Concavity in a coupling for Rydberg atoms with blockade on two triangles that share a side

The bonds ⟨ij⟩ are 1–2, 1–3, 2–3, 2–4, 3–4. Each atom is 0 or 1 (excited, at energy δ), and bonded atoms are never both excited. Each allowed flip has amplitude −g. Bound the lowest eigenvalue E(δ) over the whole range given, and at its midpoint the ground-state mean O of dH/dδ, which is the number of excited sites.
  (a) g = 3 on sites 1, 4 and 1 elsewhere; −1 ≤ δ ≤ 3
  (b) g = 1; −5 ≤ δ ≤ 1
  (c) g = 1; −2 ≤ δ ≤ 0
  (d) g = 1; −9 ≤ δ ≤ −3

Bounds are rounded outwards (lower ones down, upper ones up). Percentages come from the rounded numbers as printed.

(a) No off-diagonal element is positive, so by Perron–Frobenius some ground state is nonnegative and has every symmetry. Up to the site permutations (1 4) and (2 3), the amplitudes (with their weights) are ψ₁ on 0000 (1), ψ₂ on 1000 (2), ψ₃ on 0100 (2), ψ₄ on 1001 (1). The weight w counts the configurations that share an amplitude. H is symmetric for the squared norm Σ wψ², and ⟨H⟩ = Σ wψ(Hψ)/Σ wψ². On the amplitudes, H acts as
  (Hψ)₁ = −6ψ₂ − 2ψ₃
  (Hψ)₂ = −3ψ₁ + δψ₂ − 3ψ₄
  (Hψ)₃ = −ψ₁ + δψ₃
  (Hψ)₄ = −6ψ₂ + 2δψ₄

For any positive ψ, the lowest level is a weighted average of the entry-by-entry ratios Hψ/ψ, as the overlap of ψ with that nonnegative ground state shows. So the least ratio is a lower bound (Barta). Barta's bound at the two ends:
  at δ = −1, ψ = (38, 43, 7, 50) gives Hψ = (−272, −307, −45, −358) and E ≥ −7.16
  at δ = 3, ψ = (47, 28, 7, 17) gives Hψ = (−182, −108, −26, −66) and E ≥ −66/17 ≥ −3.89
A minimum of linear functions is concave, so in between E lies above the chord through these bounds: E ≥ −6.3425 + 0.8175δ.

The trial state (6, 5, 1, 4) gives
  E ≤ [−192 − 300 − 12 − 120 + (50 + 2 + 32)δ]/(36 + 50 + 2 + 16) = (−624 + 84δ)/104,
so −5.525 ≤ E(1) ≤ −5.19. The midpoint's ground state is a trial state at both ends, so E(midpoint ± s) ≤ E(midpoint) ± sO. Thus (−3.89 + 5.19)/2 ≤ O ≤ (−5.19 + 7.16)/2, or 0.650 ≤ O ≤ 0.985. Numerically (uncertified) E(1) ≈ −5.196 and O ≈ 0.809, so the range is 41% of |O|.

(b) Now
  (Hψ)₁ = −2ψ₂ − 2ψ₃
  (Hψ)₂ = −ψ₁ + δψ₂ − ψ₄
  (Hψ)₃ = −ψ₁ + δψ₃
  (Hψ)₄ = −2ψ₂ + 2δψ₄

Barta's bound at the two ends:
  at δ = −5, ψ = (2, 8, 1, 41) gives Hψ = (−18, −83, −7, −426) and E ≥ −426/41 ≥ −10.40
  at δ = 1, ψ = (51, 24, 19, 13) gives Hψ = (−86, −40, −32, −22) and E ≥ −22/13 ≥ −1.70
The chord gives E ≥ −3.15 + 1.45δ.

The trial state (3, 6, 1, 14) gives
  E ≤ [−42 − 204 − 6 − 168 + (72 + 2 + 392)δ]/(9 + 72 + 2 + 196) = (−420 + 466δ)/279,
so −6.050 ≤ E(−2) ≤ −4.84. The ends then give (−1.7 + 4.84)/3 ≤ O ≤ (−4.84 + 10.4)/3, or 1.046 ≤ O ≤ 1.854. Numerically E(−2) ≈ −4.846 and O ≈ 1.680, so the range is 48% of |O|.

(c) Now
  (Hψ)₁ = −2ψ₂ − 2ψ₃
  (Hψ)₂ = −ψ₁ + δψ₂ − ψ₄
  (Hψ)₃ = −ψ₁ + δψ₃
  (Hψ)₄ = −2ψ₂ + 2δψ₄

Barta's bound at the two ends:
  at δ = −2, ψ = (10, 20, 4, 47) gives Hψ = (−48, −97, −18, −228) and E ≥ −228/47 ≥ −4.86
  at δ = 0, ψ = (34, 24, 15, 21) gives Hψ = (−78, −55, −34, −48) and E ≥ −39/17 ≥ −2.30
The chord gives E ≥ −2.3 + 1.28δ.

The trial state (5, 6, 2, 9) gives
  E ≤ [−80 − 168 − 20 − 108 + (72 + 8 + 162)δ]/(25 + 72 + 8 + 81) = (−376 + 242δ)/186,
so −3.580 ≤ E(−1) ≤ −3.32. The ends then give (−2.3 + 3.32) ≤ O ≤ (−3.32 + 4.86), or 1.020 ≤ O ≤ 1.540. Numerically E(−1) ≈ −3.323 and O ≈ 1.313, so the range is 40% of |O|.

(d) Now
  (Hψ)₁ = −2ψ₂ − 2ψ₃
  (Hψ)₂ = −ψ₁ + δψ₂ − ψ₄
  (Hψ)₃ = −ψ₁ + δψ₃
  (Hψ)₄ = −2ψ₂ + 2δψ₄

Barta's bound at the two ends:
  at δ = −9, ψ = (1, 5, 1, 45) gives Hψ = (−12, −91, −10, −820) and E ≥ −164/9 ≥ −18.23
  at δ = −3, ψ = (6, 17, 2, 55) gives Hψ = (−38, −112, −12, −364) and E ≥ −364/55 ≥ −6.62
The chord gives E ≥ −0.815 + 1.935δ.

The trial state (0, 2, 0, 13) gives
  E ≤ [−52 − 52 + (8 + 338)δ]/(8 + 169) = (−104 + 346δ)/177,
so −12.425 ≤ E(−6) ≤ −12.31. The ends then give (−6.62 + 12.31)/3 ≤ O ≤ (−12.31 + 18.23)/3, or 1.896 ≤ O ≤ 1.974. Numerically E(−6) ≈ −12.325 and O ≈ 1.949, so the range is 4.0% of |O|.